Contact forces on a line: energy bounds for ABC with masses 3 : 1 : 3

Particles on a continuous line, at zero total momentum, have H = Σpᵢ²/2mᵢ − Σgᵢⱼ δ(xᵢ − xⱼ), with ħ = 1, masses m_A = 3, m_B = 1 and m_C = 3, and couplings g_AC = 3, g_BC = 2 and g_AB = 1, 2 or 5. Bound the bottom E of the spectrum of ABC, and test its stability.

Bounds given as decimals are rounded outwards (lower ones down, upper ones up), and decimal values of ε down. Percentages come from the printed numbers.

Pairs. If the kinetic energy is shared out as Σaᵢⱼpᵢⱼ², with pᵢⱼ conjugate to xᵢ − xⱼ, each attractive pair contributes at least −g²/4a. With μ the reduced mass, the naive a = 1/(4μ) drops the pairs' overall motion, and Hall and Post's a = (mᵢ + mⱼ)/(2μΣm) does not. Their optimized version also mixes spectators' momenta into each pᵢⱼ (particles are numbered alphabetically). Percentages are gaps to the best upper bound, relative to its size.
For g_AB = 1, the attractive pairs AB, AC and BC get a = (1/3, 1/6, 1/3) and E ≥ −3/4 − 27/2 − 3 = −69/4 (74%), or a = (8/21, 2/7, 8/21) and E ≥ −21/32 − 63/8 − 21/8 = −357/32 (13%). With p₁₂ = (p₁ − p₂)/2 + (7/19)p₃, p₁₃ = (p₁ − p₃)/2 − (1/18)p₂ and p₂₃ = (p₂ − p₃)/2 − (29/74)p₁, the shares can be a = (0.21794, 0.32443, 0.43821), rounded down, and E ≥ −10.365 (4.7%).
For g_AB = 2, the attractive pairs AB, AC and BC get a = (1/3, 1/6, 1/3) and E ≥ −3 − 27/2 − 3 = −39/2 (63%), or a = (8/21, 2/7, 8/21) and E ≥ −21/8 − 63/8 − 21/8 = −105/8 (9.4%). With p₁₂ = (p₁ − p₂)/2 + (1/3)p₃, p₁₃ = (p₁ − p₃)/2 and p₂₃ = (p₂ − p₃)/2 − (1/3)p₁, the shares can be a = (0.3471, 0.3140, 0.3471), rounded down, and E ≥ −12.93 (7.8%).
For g_AB = 5, the attractive pairs AB, AC and BC get a = (1/3, 1/6, 1/3) and E ≥ −75/4 − 27/2 − 3 = −141/4 (60%), or a = (8/21, 2/7, 8/21) and E ≥ −525/32 − 63/8 − 21/8 = −861/32 (22%). With p₁₂ = (p₁ − p₂)/2 + (5/19)p₃, p₁₃ = (p₁ − p₃)/2 + (2/13)p₂ and p₂₃ = (p₂ − p₃)/2 − (3/23)p₁, the shares can be a = (0.5403, 0.2707, 0.2362), rounded down, and E ≥ −24.12 (9.5%).

Orderings. Cut space into the orderings of the particles, and split each contact's g into shares y and y′ for the two orderings that meet there. In one ordering, give the particles numbers u that step up by y from left to right. Completing the squares |∂ᵢΨ + 2mᵢuᵢΨ|², with Σmu shifted to 0, absorbs those shares and leaves the energy ε = −2[Σmu² − (Σmu)²/Σm], so E ≥ min ε. One choice is y = g/2. Another is Barta's, 2mᵢuᵢ = −∂ᵢ ln ψ for ψ = exp(−Σκᵢⱼ|xᵢ − xⱼ|) with κ = μg, and then ε is ψ's local energy. Mirror images are counted together.
For g_AB = 1, κ = 3/4 (AB), 9/2 (AC) and 3/2 (BC).
ordering | ε for y = g/2 | 2mu from ψ | its ε
ABC | −48/7 | −21/4, −3/4, 6 | −87/8
ACB | −12 | −21/4, 3, 9/4 | −69/8
BAC | −66/7 | −9/4, −15/4, 6 | −87/8
Halving is limited by ACB, where u = (0, 3/2, 5/2) and E ≥ −2[13 − 7²/7] = −12 (21%). Barta's choice is limited by ABC, and gives E ≥ −87/8 (9.9%).
For g_AB = 2, κ = 3/2 (AB), 9/2 (AC) and 3/2 (BC).
ordering | ε for y = g/2 | 2mu from ψ | its ε
ABC | −12 | −6, 0, 6 | −12
ACB | −12 | −6, 3, 3 | −12
BAC | −12 | −3, −3, 6 | −12
The local energy is the same in every ordering, so ψ is the exact ground state.
For g_AB = 5, κ = 15/4 (AB), 9/2 (AC) and 3/2 (BC).
ordering | ε for y = g/2 | 2mu from ψ | its ε
ABC | −264/7 | −33/4, 9/4, 6 | −159/8
ACB | −12 | −33/4, 3, 21/4 | −213/8
BAC | −174/7 | −21/4, −3/4, 6 | −159/8
Halving is limited by ABC, where u = (0, 5/2, 7/2) and E ≥ −2[43 − 13²/7] = −264/7 (71%). Barta's choice is limited by ACB, and gives E ≥ −213/8 (21%).

Best shares. Maximizing min ε, with y + y′ ≥ g at each contact, is a convex problem, whose solution is rounded here. The last column compares its multipliers with the orderings' probabilities in the best one-term trial state, each rounded so that they add up to 1. For g_AB = 1:
ordering | y | ε | probability
ABC | 0.49, 1.301 | −9.905 | 0.178 / 0.169
ACB | 1.461, 0.699 | −9.907 | 0.415 / 0.434
BAC | 0.51, 1.539 | −9.913 | 0.407 / 0.397
So E ≥ −9.913, and with six decimals in y, E ≥ −9.909 (0.13%, 0.05 s).
For g_AB = 5:
ordering | y | ε | probability
ABC | 2.477, 0.081 | −22.10 | 0.250 / 0.264
ACB | 1.718, 1.919 | −22.09 | 0.349 / 0.320
BAC | 2.523, 1.282 | −22.10 | 0.401 / 0.416
So E ≥ −22.10, and with six decimals in y, E ≥ −22.089 (0.25%, 0.01 s).

Upper bounds. The state exp(−Σ c × gap between neighbours) is continuous if each rate c depends only on the two groups that the gap separates, and an ordering then has weight Π1/c, as does its mirror image.
For g_AB = 1, ψ has c = 21/4 (A|BC), 9/4 (B|AC) and 6 (C|AB), and the weighted mean of its ε gives E ≤ −79/8. Rates (5.4, 2.3, 5.9) give −9.887, and a sum of six such terms gives −9.896 (0.9 s).
For g_AB = 5, ψ has c = 33/4 (A|BC), 21/4 (B|AC) and 6 (C|AB), and the weighted mean of its ε gives E ≤ −21.95. Rates (8.2, 5.2, 6.3) give −21.997, and a sum of six such terms gives −22.034 (0.7 s).

Result. The same method bounds the fragments, whose energies are the break-up thresholds. For g_AB = 1, −9.909 ≤ E ≤ −9.896. The thresholds obey E(AC) ≥ −27/4, E(BC) ≥ −3/2 and E(AB) ≥ −3/8, so ABC is stable by at least 3.1. For g_AB = 2, E = −12. The thresholds obey E(AC) ≥ −27/4, E(AB) ≥ −3/2 and E(BC) ≥ −3/2, so ABC is stable by at least 5.2. For g_AB = 5, −22.089 ≤ E ≤ −22.034. The thresholds obey E(AB) ≥ −75/8, E(AC) ≥ −27/4 and E(BC) ≥ −3/2, so ABC is stable by at least 12.